Overlapping pair projectors on an open chain of four sites

Each site has d states, and Pᵢⱼ projects two sites on the pair state (i,j) = Σₖ|kk⟩/√d. Enclose the lowest eigenvalue E₀ of
  (a) H = −2P₁₂ − P₂₃ − 2P₃₄, with d = 3
  (b) H = −3P₁₂ − 2P₂₃ − 3P₃₄, with d = 3
  (c) H = −3P₁₂ − 4P₂₃ − 3P₃₄, with d = 4

Bounds, including intermediate ones, are rounded outwards (lower ones down, upper ones up). Percentages come from the rounded numbers as printed.

(a) Giving each term its own lowest eigenvalue, E₀ ≥ −5. Two projectors that share a site obey PP′P = P/d², so their ranges overlap by 1/d. Divide each bond's coupling into weights w for its two ends. Around one site, Σ wP is then at most the top eigenvalue of the Gram matrix with diagonal w and other entries √(ww′)/d. That matrix is diagonal plus rank one, so a number λ, no less than any w, is at least that eigenvalue if Σ w/(dλ − (d − 1)w) ≤ 1. Split −H into the left sides of
  2P₁₂ + (1/2)P₂₃ ≤ 2.08, as 2/2.24 + 0.5/5.24 ≤ 0.9883
  (1/2)P₂₃ + 2P₃₄ ≤ 2.08, as 0.5/5.24 + 2/2.24 ≤ 0.9883
So E₀ ≥ −4.16.

For an upper bound, take 4a + b with a = (1,2)(3,4), b = (1,4)(2,3). Two such products, drawn together, form loops, and overlap by d^(loops − pairs). Pᵢⱼ multiplies that by 1 if i and j are an odd number of steps apart on a loop, by 1/d if an even number, and by 1/d² if on different loops. So
  ⟨a|H|a⟩ = −(4 + 1/9) = −37/9
  ⟨a|b⟩ = 1/3, ⟨a|H|b⟩ = −(1/3)(5) = −5/3
  ⟨b|H|b⟩ = −(1 + 4/9) = −13/9
and ⟨H⟩ = [16·(−37/9) + 8·(−5/3) − 13/9]/[16 + 8·(1/3) + 1] = −725/177 ≤ −4.0960.

Hence −4.16 ≤ E₀ ≤ −4.0960, a gap of 1.8% of the trial energy's depth below the spectrum's mean (at −5/9). Numerically (uncertified) E₀ ≈ −4.1415, so the upper bound has 71% of the slack.

(b) Term by term, E₀ ≥ −8. Split −H into the left sides of
  3P₁₂ + P₂₃ ≤ 3.16, as 3/3.48 + 1/7.48 ≤ 0.9958
  P₂₃ + 3P₃₄ ≤ 3.16, as 1/7.48 + 3/3.48 ≤ 0.9958
So E₀ ≥ −6.32.

For an upper bound, take 4a + b with a = (1,2)(3,4), b = (1,4)(2,3). So
  ⟨a|H|a⟩ = −(6 + 2/9) = −56/9
  ⟨a|b⟩ = 1/3, ⟨a|H|b⟩ = −(1/3)(8) = −8/3
  ⟨b|H|b⟩ = −(2 + 6/9) = −8/3
and ⟨H⟩ = [16·(−56/9) + 8·(−8/3) − 8/3]/[16 + 8·(1/3) + 1] = −1112/177 ≤ −6.2824.

Hence −6.32 ≤ E₀ ≤ −6.2824, a gap of 0.70% of the trial energy's depth below the spectrum's mean (at −8/9). Numerically E₀ ≈ −6.3094, so the upper bound has 72% of the slack.

(c) Term by term, E₀ ≥ −10. Split −H into the left sides of
  3P₁₂ + 2P₂₃ ≤ 3.3, as 3/4.2 + 2/7.2 ≤ 0.9921
  2P₂₃ + 3P₃₄ ≤ 3.3, as 2/7.2 + 3/4.2 ≤ 0.9921
So E₀ ≥ −33/5 = −6.6.

For an upper bound, take 3a + b with a = (1,2)(3,4), b = (1,4)(2,3). So
  ⟨a|H|a⟩ = −(6 + 4/16) = −25/4
  ⟨a|b⟩ = 1/4, ⟨a|H|b⟩ = −(1/4)(10) = −5/2
  ⟨b|H|b⟩ = −(4 + 6/16) = −35/8
and ⟨H⟩ = [9·(−25/4) + 6·(−5/2) − 35/8]/[9 + 6·(1/4) + 1] = −605/92 ≤ −6.5760.

Hence −6.6 ≤ E₀ ≤ −6.5760, a gap of 0.40% of the trial energy's depth below the spectrum's mean (at −5/8). Numerically E₀ ≈ −6.5811, so the lower bound has 79% of the slack.